One electron in H₄³⁺, with neighbouring nuclei 0.5 bohr apart

Nuclei of charges 1, 1, 1 and 1 are fixed with the last three 0.5 bohr from the first, in a plane at 120°. In atomic units and in the continuum, an electron has h = −∇²/2 − Σ Zₖ/rₖ. Bound its lowest level E.

Final and intermediate bounds are rounded outwards (lower ones down, upper ones up), with their coefficients and those of P rounded in the safe direction and distances between nuclei down. Gaps come from the printed bounds.

1. The united atom. With kinetic shares 1/4, 1/4, 1/4, 1/4, h is an average of atoms of charge 4, so E ≥ −4²/2 = −8.

2. One function on each nucleus. With K = (κ² − ∇²)/2, each 1/rₖ is K/κ on e^(−κrₖ) and at most K/(2κ) on its K-orthogonal complement (Coulomb Sturmians). In K's inner product their normalized overlap is S = (1 + κd)e^(−κd) at distance d. So h's nth level is at least −κ²/2 if Σ Zₖ + λₙ ≤ 2κ, where λₙ is the nth largest eigenvalue of SₖₗZₗ.
At κ = 3.11, S is at most 0.5396 (d = 0.5) and 0.2499 (d = 0.5√3), and λ₁ is at most the largest row sum with the weights 1, 0.75, 0.75, 0.75:
nucleus 1: 1 + 2.25·0.5396 ≤ 2.215
nuclei 2, 3 and 4: 1 + (0.5396 + 1.5·0.2499)/0.75 ≤ 2.220
As 4 + 2.220 ≤ 2·3.11, E ≥ −3.11²/2 ≥ −4.837.

3. Sharing between pairs of nuclei. Take a charge 1/3 from each end of 1–2, 1–3, 1–4 and a charge 1/3 from each end of 2–3, 2–4, 3–4, and share the kinetic energy in proportion to charge. That makes h an average of diatomics h′ with charges 2 and 2. Rounding a length down only lowers the lowest level of h′ (Lieb and Simon). Let R be a diatomic's length, and r₁ and r₂ the distances to its ends. Put ξ = (r₁ + r₂)/R, η = (r₂ − r₁)/R, x = η² and ψ = (ξ + c)^σ·e^(−pξ)P(x), with σ = 4R/(2p) − 1. Then h′ψ/ψ + 2p²/R² = (GP/P − f)/(2r₁r₂), where y = 1/(ξ + c),
f = σ[2pc + σ + 1 − 2(p(c² − 1) + cσ)y + (σ − 1)(c² − 1)y²] and GP = (1 − x)(p²P − 2P′ − 4xP″) + 4xP′.
By Barta's inequality, P > 0 and GP ≥ P·max f prove that h′ is at least −2p²/R². P comes from the power series, and a polynomial is nonnegative on [0, 1] if its coefficients' running sums are.
R = 0.5, p = 0.86: σ = 2/1.72 − 1 ≈ 0.16279, and c = 0.9 gives f ≤ 0.442 + 0.006y + 0.026y² ≤ 0.453 for 0 < y ≤ 1/1.9. P = 1 + 0.14x has GP − 0.453P = 0.0066 + 0.140524x − 0.103544x², with running sums 0.0066, 0.147124, 0.04358. So h′ ≥ −2·0.86²/0.5² ≥ −5.917.
R = 0.866, p = 1.33: σ = 3.464/2.66 − 1 ≈ 0.30226, and c = 0.9 gives f ≤ 1.118 − 0.011y + 0.041y² ≤ 1.124 for 0 < y ≤ 1/1.9. P = 1 + 0.32x + 0.03x² has GP − 1.124P = 0.0049 − 0.002532x + 0.053299x² − 0.053067x³, with running sums 0.0049, 0.002368, 0.055667, 0.0026. So h′ ≥ −2·1.33²/0.866² ≥ −4.718.
Hence E ≥ −(1/2)·5.917 − (1/2)·4.718 ≥ −5.318.

4. A trial state. Put (1 + s)e^(−s) at nucleus 1, with s = 3.3r. Its kinetic energy is (3/14)·3.3², and its potential is 3.3·v(s), with v = 1/s − (1/s + 19/14 + 5s/7 + s²/7)e^(−2s).
Charge 1 at the centre: v = 9/14.
Charge 3 at distance 0.5: s = 1.65 and v ≥ 0.47583.
So E ≤ (3/14)·3.3² − 3.3·(9/14 + 3·0.47583) ≤ −4.498.

Result: −4.837 ≤ E ≤ −4.498. Relative to the trial state's total binding, 4.498, the gaps are 77.9% (united atom), 7.5% (Sturmians) and 18.2% (pairs of nuclei). A Gaussian basis gives −4.567 (uncertified), 0.27 above the lower bound and 0.069 below the upper. The nuclei repel by 3/0.5 + 3/(0.5√3) ≥ 9.464, so the total is at least 4.627, above the −1/2 of separated nuclei.

Second case. Nuclei of charges 1, 1, 1 and 1 are fixed with the last three 0.8 bohr from the first, in a plane at 120°.

1. The united atom. As in the last case.

2. One function on each nucleus.
At κ = 2.85, S is at most 0.3355 (d = 0.8) and 0.0954 (d = 0.8√3), and λ₁ is at most the largest row sum with the weights 1, 0.68, 0.68, 0.68:
nucleus 1: 1 + 2.04·0.3355 ≤ 1.685
nuclei 2, 3 and 4: 1 + (0.3355 + 1.36·0.0954)/0.68 ≤ 1.685
As 4 + 1.685 ≤ 2·2.85, E ≥ −2.85²/2 ≥ −4.062.

3. Sharing between pairs of nuclei. Take a charge 1/3 from each end of 1–2, 1–3, 1–4 and a charge 1/3 from each end of 2–3, 2–4, 3–4, and share the kinetic energy in proportion to charge. That makes h an average of diatomics h′ with charges 2 and 2. Rounding a length down only lowers the lowest level of h′ (Lieb and Simon).
R = 0.8, p = 1.25: σ = 3.2/2.5 − 1 = 0.28, and c = 0.9 gives f ≤ 0.989 − 0.008y + 0.039y² ≤ 0.996 for 0 < y ≤ 1/1.9. P = 1 + 0.283x + 0.024x² has GP − 0.996P = 0.0005 + 0.0078195x + 0.0514085x² − 0.0375x³, with running sums 0.0005, 0.0083195, 0.059728, 0.022228. So h′ ≥ −2·1.25²/0.8² ≥ −4.883.
R = 1.38, p = 1.91: σ = 5.52/3.82 − 1 ≈ 0.44503, and c = 0.9 gives f ≤ 2.174 − 0.033y + 0.047y² ≤ 2.174 for 0 < y ≤ 1/1.9. P = 1 + 0.73x + 0.15x² has GP − 2.174P = 0.0141 + 0.007993x + 0.558002x² − 0.547215x³, with running sums 0.0141, 0.022093, 0.580095, 0.03288. So h′ ≥ −2·1.91²/1.38² ≥ −3.832.
Hence E ≥ −(1/2)·4.883 − (1/2)·3.832 ≥ −4.358.

4. A trial state. Put (1 + s)e^(−s) at nucleus 1, with s = 2.6r. Its kinetic energy is (3/14)·2.6², and its potential is 2.6·v(s), with v = 1/s − (1/s + 19/14 + 5s/7 + s²/7)e^(−2s).
Charge 1 at the centre: v = 9/14.
Charge 3 at distance 0.8: s = 2.08 and v ≥ 0.41924.
So E ≤ (3/14)·2.6² − 2.6·(9/14 + 3·0.41924) ≤ −3.492.

Result: −4.062 ≤ E ≤ −3.492. Relative to the trial state's total binding, 3.492, the gaps are 129% (united atom), 16.3% (Sturmians) and 24.8% (pairs of nuclei). A Gaussian basis gives −3.570 (uncertified). The nuclei repel by 3/0.8 + 3/(0.8√3) ≥ 5.915, so the total is at least 1.853, above the −1/2 of separated nuclei.

Third case. Nuclei of charges 1, 1, 1 and 1 are fixed with the last three 1.2 bohr from the first, in a plane at 120°.

1. The united atom. As in the last case.

2. One function on each nucleus.
At κ = 2.67, S is at most 0.1707 (d = 1.2) and 0.0255 (d = 1.2√3), and λ₁ is at most the largest row sum with the weights 1, 0.63, 0.63, 0.63:
nucleus 1: 1 + 1.89·0.1707 ≤ 1.323
nuclei 2, 3 and 4: 1 + (0.1707 + 1.26·0.0255)/0.63 ≤ 1.322
As 4 + 1.323 ≤ 2·2.67, E ≥ −2.67²/2 ≥ −3.565.

3. Sharing between pairs of nuclei. Take a charge 1/3 from each end of 1–2, 1–3, 1–4 and a charge 1/3 from each end of 2–3, 2–4, 3–4, and share the kinetic energy in proportion to charge. That makes h an average of diatomics h′ with charges 2 and 2. Rounding a length down only lowers the lowest level of h′ (Lieb and Simon).
R = 1.2, p = 1.72: σ = 4.8/3.44 − 1 ≈ 0.39535, and c = 0.9 gives f ≤ 1.776 − 0.022y + 0.046y² ≤ 1.778 for 0 < y ≤ 1/1.9. P = 1 + 0.59x + 0.1x² has GP − 1.778P = 0.0004 + 0.078036x + 0.372584x² − 0.29584x³, with running sums 0.0004, 0.078436, 0.45102, 0.15518. So h′ ≥ −2·1.72²/1.2² ≥ −4.109.
R = 2.07, p = 2.6: σ = 8.28/5.2 − 1 ≈ 0.59231, and c = 0.897 gives f ≤ 3.706 − 0.027y + 0.048y² ≤ 3.706 for 0 < y ≤ 1/1.897. P = 1 + 1.52x + 0.58x² + 0.1x³ has GP − 3.706P = 0.014 + 0.04208x + 0.09612x² + 0.5846x³ − 0.676x⁴, with running sums 0.014, 0.05608, 0.1522, 0.7368, 0.0608. So h′ ≥ −2·2.6²/2.07² ≥ −3.156.
Hence E ≥ −(1/2)·4.109 − (1/2)·3.156 ≥ −3.633.

4. A trial state. Put (1 + s)e^(−s) at nucleus 1, with s = 2.1r. Its kinetic energy is (3/14)·2.1², and its potential is 2.1·v(s), with v = 1/s − (1/s + 19/14 + 5s/7 + s²/7)e^(−2s).
Charge 1 at the centre: v = 9/14.
Charge 3 at distance 1.2: s = 2.52 and v ≥ 0.36794.
So E ≤ (3/14)·2.1² − 2.1·(9/14 + 3·0.36794) ≤ −2.723.

Result: −3.565 ≤ E ≤ −2.723. Relative to the trial state's total binding, 2.723, the gaps are 194% (united atom), 30.9% (Sturmians) and 33.4% (pairs of nuclei). A Gaussian basis gives −2.797 (uncertified). The nuclei repel by 3/1.2 + 3/(1.2√3) ≥ 3.943, so the total is at least 0.378, above the −1/2 of separated nuclei.